Charge transfer with three strictly correlated electrons on 7 sites of a face-centred cubic lattice

A finite lattice model has three electrons, at most one per site. With coordinates in units of 1/√2, the sites are A (0,1,0), B (1,1,1), C (3,1,1), D (1,0,2), E (3,0,2), F (2,1,2), G (1,1,3). The screened pair energy 120 exp(−r/2)/r is rounded to w = 73, 42, 29, 22, 18, 12 at squared distances r² = 1, 2, 3, 4, 5, 7. For 0 ≤ x ≤ 0.6 the mean occupations are ρ = A 0.5, B 0.7 − x, C 0.5, D x, E 0.4, F 0.6 − x, G 0.3 + x. A plan is a mixture of configurations (lists of occupied sites) with these means, and V(x) is the least mean repulsion of any plan.

The pair energies are
   B  C  D  E  F  G
A 73 18 29 12 22 18
B    42 73 29 73 42
C       29 73 73 22
D          42 73 73
E             73 29
F                73

Lower bounds. For a potential u on the sites, let c be the least of repulsion minus summed u over the 35 configurations. Averaging over a plan gives V(x) ≥ c + Σ u_i ρ_i(x), a line of slope u_D + u_G − u_B − u_F. Each u below is optimal at the stated x, and a configuration that attains c is in brackets.
1. At x = 0, u = (14, 82, 27, 38, 21, 75, 0) has c = 114 − 117 = −3 (ABE) and Σuρ = 131.3 − 119x, so V ≥ 128.3 − 119x.
2. At x = 0.6, u = (0, 41, 4, 66, 5, 52, 48) has c = 76 − 70 = 6 (ACD) and Σuρ = 78.3 + 21x, so V ≥ 84.3 + 21x.
3. Lines 1 and 2 cross at x ≈ 0.31, where u = (0, 48, 51, 62, 45, 99, 44) has c = 76 − 113 = −37 (ACD) and Σuρ = 149.7 − 41x, so V ≥ 112.7 − 41x.
4. Lines 2 and 3 cross at x ≈ 0.46, where u = (0, 41, 48, 66, 49, 96, 48) has c = 76 − 114 = −38 (ACD) and Σuρ = 144.3 − 23x, so V ≥ 106.3 − 23x.
5. Lines 3 and 4 cross at x ≈ 0.36, where u = (0, 44, 51, 66, 49, 99, 48) has c = 76 − 117 = −41 (ACD) and Σuρ = 149.7 − 29x, so V ≥ 108.7 − 29x.

Upper bounds. At both ends, and wherever the highest line changes, a plan attains it:
x = 0: 0.3 BCG + 0.2 ACF + 0.2 BEF + 0.1 ABE + 0.1 ABF + 0.1 AEF costs 0.3·106 + 0.2·113 + 0.2·175 + 0.1·114 + 0.1·168 + 0.1·107 = 128.3.
Lines 1 and 3, x = 15.6/78 = 0.2: 0.4 BCG + 0.3 AEF + 0.1 ACD + 0.1 ADF + 0.1 BEG costs 0.4·106 + 0.3·107 + 0.1·76 + 0.1·124 + 0.1·100 = 104.5.
Lines 3 and 5, x = 4/12 = 1/3: 11/30 BEG + 4/15 ACG + 2/15 CDF + 0.1 ACD + 0.1 ADF + 1/30 AEF costs (11/30)·100 + (4/15)·58 + (2/15)·175 + 0.1·76 + 0.1·124 + (1/30)·107 = 2971/30.
Lines 5 and 4, x = 2.4/6 = 0.4: 0.3 BEG + 0.2 ACG + 0.2 CDG + 0.1 ACD + 0.1 ADF + 0.1 AEF costs 0.3·100 + 0.2·58 + 0.2·124 + 0.1·76 + 0.1·124 + 0.1·107 = 97.1.
Lines 4 and 2, x = 22/44 = 0.5: 0.3 CDG + 0.2 AEG + 0.2 BEG + 0.1 ACD + 0.1 ACG + 0.1 ADF costs 0.3·124 + 0.2·59 + 0.2·100 + 0.1·76 + 0.1·58 + 0.1·124 = 94.8.
x = 0.6: 0.4 CDG + 0.3 AEG + 0.1 ACD + 0.1 ADG + 0.1 BEG costs 0.4·124 + 0.3·59 + 0.1·76 + 0.1·120 + 0.1·100 = 96.9.
Mixing neighbouring plans attains it in between, so V is exact throughout. Its greatest sag below its end-to-end chord is 13.33, and relative to that the largest gap was 67% with 2 lines, 14% with 3 and 2.0% with 4.

At a kink two potentials are optimal, so their difference stops a combination of counts n from fluctuating:
x | slope | in every optimal plan
0.2 | −119 → −41 | 10n(G) − 19n(A) − 29n(B) = −19, and also n(AB) = 1
1/3 | −41 → −29 | n(DEG) − n(B) = 1
0.4 | −29 → −23 | n(BCF) = 1
0.5 | −23 → 21 | n(CEF) = 1
For any bias b between −119 and −41, V(x) − bx is least at x = 0.2.